Quantum free energy of a tilted Mexican hat at T = 1/3

With ħ and Boltzmann's constant 1, H = (p_x² + p_y²)/2 + V on the whole plane, and V = −2x² + (1/2)x − 2y² + (1/4)(x² + y²)². Bound F = −T ln Z, where Z = tr e^(−H/T).

Bounds are rounded outwards (lower ones down, upper ones up), and the gaps between them come from the printed numbers, unless stated otherwise.

Expanded, V = (1/4)x⁴ + (1/2)x²y² + (1/4)y⁴ − 2x² − 2y² + (1/2)x.

Take a Gaussian state centred at (−7/4, 0) with covariances [1/5, 0; 0, 11/20] in position and [5/4, 0; 0, 7/12] in momentum. By Wick, ⟨x⁴⟩ ≈ 13.173906, ⟨x²y²⟩ ≈ 1.794375, ⟨y⁴⟩ ≈ 0.9075, ⟨x²⟩ ≈ 3.2625 and ⟨y²⟩ ≈ 0.5500, so ⟨H⟩ ≈ 0.916667 + 3.293477 + 0.897188 + 0.226875 − 6.525000 − 1.100000 − 0.875000 ≈ −3.16579. The covariances' product has eigenvalues (n + ½)² = 1/4, 77/240, and those Bose occupations give the entropy S = Σ[(n + 1)ln(n + 1) − n ln n] ≈ 0.24870. Any state has ⟨H⟩ − TS ≥ F (Gibbs–Bogoliubov), so F ≤ −3.2486.

Oscillator states |n,m⟩ of frequencies 5/2 and 1 about (−7/4, 0) have ⟨H⟩ ≈ 0.06n² + 0.2nm + 0.37500m² + 2.4475n + 0.50625m − 3.2284, whose lowest values are −3.228, −2.347, −0.721, −0.716, 0.360, 1.665. By Peierls's inequality their Boltzmann factors sum to at most Z, so all those with n, m ≤ 17 together give F ≤ −3.2516.

From below, V = (1/6)x² + (1/6)y² + (1/2)x − 169/36 + P with P = (1/4)(x² + y² − 13/3)² ≥ 0. Dropping P lowers every level, and leaves a harmonic well with floor −365/72 at (−3/2, 0) and ω² = 1/3, 1/3. The floor plus Σ T ln(2 sinh(ω/2T)), about −5.06944 + 0.22377 + 0.22377, gives F ≥ −4.6219.

Golden–Thompson, tr e^(A+B) ≤ tr e^A e^B, puts F above its classical value: Z ≤ (T/2π) ∫e^(−V/T). The first factor is 0.05305, and interval arithmetic puts the integral at most 5.220×10⁶, so F ≥ −4.1772.

Jensen's inequality for paths about their centroid (Feynman–Hibbs) smears V with variance 1/(12T) = 1/4 into (1/4)x⁴ + (1/2)x²y² + (1/4)y⁴ − (3/2)x² − (3/2)y² + (1/2)x − 7/8. The same formula then bounds Z from below, with an integral of at least 275713, so F ≤ −3.1968.

Another split, picked for its gap in a larger basis, is V = (5/4)x² + (5/4)y² + (1/2)x − 169/16 + P with P = (1/4)(x² + y² − 13/2)². Now keep P, and let Π project on the harmonic well's states of few quanta. The levels of ΠHΠ bound F from above. Replacing P by the smaller PΠ(ΠPΠ)⁻¹ΠP (Bazley–Fox) bounds it from below, and changes only finitely many harmonic levels, so the rest sum exactly. Gaps are relative to the estimated mean energy above V's minimum, Δ ≈ 1.81.
quanta | states | F ≥ | F ≤ | gap/Δ | time
1 | 3 | −6.324 | −1.099 | 289% | <0.01 s
2 | 6 | −5.065 | −2.245 | 156% | <0.01 s
4 | 15 | −3.609 | −3.278 | 18% | <0.01 s
6 | 28 | −3.478 | −3.437 | 2.3% | 0.01 s
8 | 45 | −3.468 | −3.456 | 0.66% | 0.02 s
12 | 91 | −3.46486 | −3.46451 | 0.019% | 0.06 s
16 | 153 | −3.464793 | −3.464775 | 0.00099% | 0.1 s
22 | 276 | −3.4647884 | −3.4647880 | 2.2×10⁻⁵% | 0.3 s
With 28 states the first levels lie in [−3.39, −3.34], [−2.89, −2.84], [−2.46, −2.41], [−2.06, −1.99], [−1.85, −1.78], [−1.32, −1.20]. With the first split, 45 states would leave an unrounded gap of 10% of Δ. That split's harmonic bound beats the first row's lower bound.

These are the bounds on F over a range of temperatures, with each simple method's parameters chosen anew.
T | harmonic: F ≥ | classical: F ≥ | 276 states | Gaussian: F ≤ | Peierls: F ≤ | Hibbs: F ≤
2/3 | −5.166 | −4.312 | [−3.869, −3.868] | −3.403 | −3.419 | −3.804
1/3 | −4.622 | −4.178 | [−3.465, −3.464] | −3.248 | −3.251 | −3.196
1/6 | −4.503 | −4.360 | [−3.383, −3.382] | −3.231 | −3.232 | −2.604
1/12 | −4.491 | −4.571 | [−3.375, −3.374] | −3.231 | −3.232 | −1.877